Freezing one spin at a time: a lower bound for a C₁₀H₁₀ hydrocarbon with one pentagon in the Hubbard model

The molecule is C₁₀H₁₀, with the SMILES C=CC=CC=C1C=CC=C1. Its 10 carbons, numbered in that order, have one π orbital each, and the 10 bonds are 1–2–…–10 and 6–10. The Hamiltonian is H = −Σ tᵢⱼhᵢⱼ + U Σ nᵢ↑nᵢ↓, where hᵢⱼ = Σσ (c†ᵢσ cⱼσ + h.c.) hops along a bond. The hopping tᵢⱼ is 0.9 on 2–3, 4–5, 6–7, 6–10 and 8–9, and 1.1 on the other bonds, with U = 6.

We bound E₀, the lowest energy of this finite lattice model with 10 π electrons, from below using only 10×10 matrices.

Bounds are rounded outwards (lower ones down, upper ones up), unless marked “about”. Gaps and percentages come from the printed numbers.

The Hückel levels are −2.147, −1.721, −1.198, −0.738, −0.645, 0.242, 0.965, 1.615, 1.638 and 1.988, so 10 free electrons close a shell below a gap of 0.887. Minimizing the one-body part and the interaction separately gives about −12.90. From above, the best determinant found, which breaks spin symmetry with |n↑ − n↓| up to 0.93, gives −3.046 and a Lanczos vector of spin 0 over 63,504 determinants gives E₀ ≤ −4.405, a correlation energy of 1.359.

Every multiplet has a state with five electrons of each spin. Write H = H↑ + H↓, where H↑ has the up spins' one-body terms and half of the interaction. The down electrons don't move in H↑ (a Falicov–Kimball model), so its minimum is found by freezing them on five atoms, raising those by 3, and filling the lowest five levels. H↓ has the same minimum. There are 252 patterns, in 152 symmetry classes, and all were bounded in interval arithmetic in 0.01 s. These are the lowest eight and the highest two. A bond is cut if just one of its ends holds a frozen electron.

frozen on | equivalent patterns | bonds cut | moving electrons there | energy ≥
{1, 3, 5, 7, 9} | 2 | 9 | 0.61 | −2.5615
{1, 3, 5, 7, 10} | 1 | 9 | 0.61 | −2.5463
{2, 4, 6, 7, 9} | 2 | 9 | 0.58 | −2.5242
{2, 4, 6, 8, 9} | 1 | 9 | 0.58 | −2.5081
{2, 3, 5, 7, 9} | 2 | 8 | 0.61 | −2.4217
{2, 4, 5, 7, 9} | 2 | 8 | 0.61 | −2.4197
{2, 3, 5, 7, 10} | 1 | 8 | 0.61 | −2.4060
{2, 4, 5, 7, 10} | 1 | 8 | 0.60 | −2.3944
{6, 7, 8, 9, 10} | 1 | 1 | 1.07 | −1.0033
{1, 2, 3, 4, 5} | 1 | 1 | 1.21 | −0.8060

With {1, 3, 5, 7, 9} frozen, the filled levels are −1.408, −0.789, −0.437, −0.289 and 0.362, and the next is 3.050. No pattern cuts more than its nine bonds. Before rounding, the filled levels add up to the table's first energy, so E₀ ≥ 2×(−2.5615) = −5.1230. That closes 92% of the distance from −12.90 to the upper bound and leaves 53% of the correlation energy.

Nothing yet makes the frozen and the moving electrons share one density, as the two spins do at Sᶻ = 0 in any multiplet. Adding Σ wᵢ(nᵢ↑ − nᵢ↓) to H↑ and subtracting it from H↓ leaves H unchanged, and keeps the halves mirror images. A moving electron now pays wᵢ and a frozen one −wᵢ. The table gives mean densities per spin and atom for the pattern above, each rounded on its own, and tuned values of w, with w₁ = 0.

equivalent atoms | frozen | moving | trial state | w
1 | 1 | 0.09 | 0.50 | 0
2 | 0 | 0.87 | 0.50 | −0.01
3 | 1 | 0.12 | 0.50 | −0.01
4 | 0 | 0.88 | 0.50 | −0.01
5 | 1 | 0.13 | 0.50 | −0.01
6 | 0 | 0.86 | 0.50 | 0.01
7, 10 | 1/2 | 0.52 | 0.50 | 0.2
8, 9 | 1/2 | 0.51 | 0.50 | 0.2

lowest patterns now | bonds cut | filled levels' sum ≥ | Σw over the pattern | energy ≥
{1, 3, 5, 7, 9} | 9 | −2.1623 | 0.38 | −2.5423
{2, 4, 6, 7, 9} | 9 | −2.1517 | 0.39 | −2.5417
{2, 4, 7, 8, 10} | 8 | −1.9610 | 0.58 | −2.5410
{2, 4, 6, 8, 9} | 9 | −2.1416 | 0.39 | −2.5316
{1, 3, 5, 7, 10} | 9 | −2.1416 | 0.38 | −2.5216
{2, 5, 7, 8, 10} | 8 | −1.9240 | 0.58 | −2.5040

So E₀ ≥ 2×(−2.5423) = −5.0846, and the gap shrinks by 5%, to 50% of the correlation energy. For other U and electron numbers N the same steps give:

U | N | a lowest pattern at w = 0 | bonds cut | E₀ ≥ | with tuned w | E₀ ≤ (determinant)
−4 | 10 | {2, 4, 6, 7, 9} | 9 | −26.649 | −26.567 | −24.510
0.5 | 10 | {1, 3, 5, 7, 9} | 9 | −11.768 | −11.713 | −11.639
2 | 10 | {1, 3, 5, 7, 9} | 9 | −9.059 | −8.921 | −7.872
4 | 10 | {1, 3, 5, 7, 9} | 9 | −6.649 | −6.574 | −4.472
8 | 10 | {1, 3, 5, 7, 9} | 9 | −4.118 | −4.109 | −2.301
16 | 10 | {1, 3, 5, 7, 9} | 9 | −2.242 | −2.241 | −1.158
6 | 8 | {1, 2, 4, 5} | 3 | −8.001 | −7.602 | −4.984
6 | 12 | {2, 3, 4, 6, 7, 8} | 5 | 4.133 | 4.397 | 6.943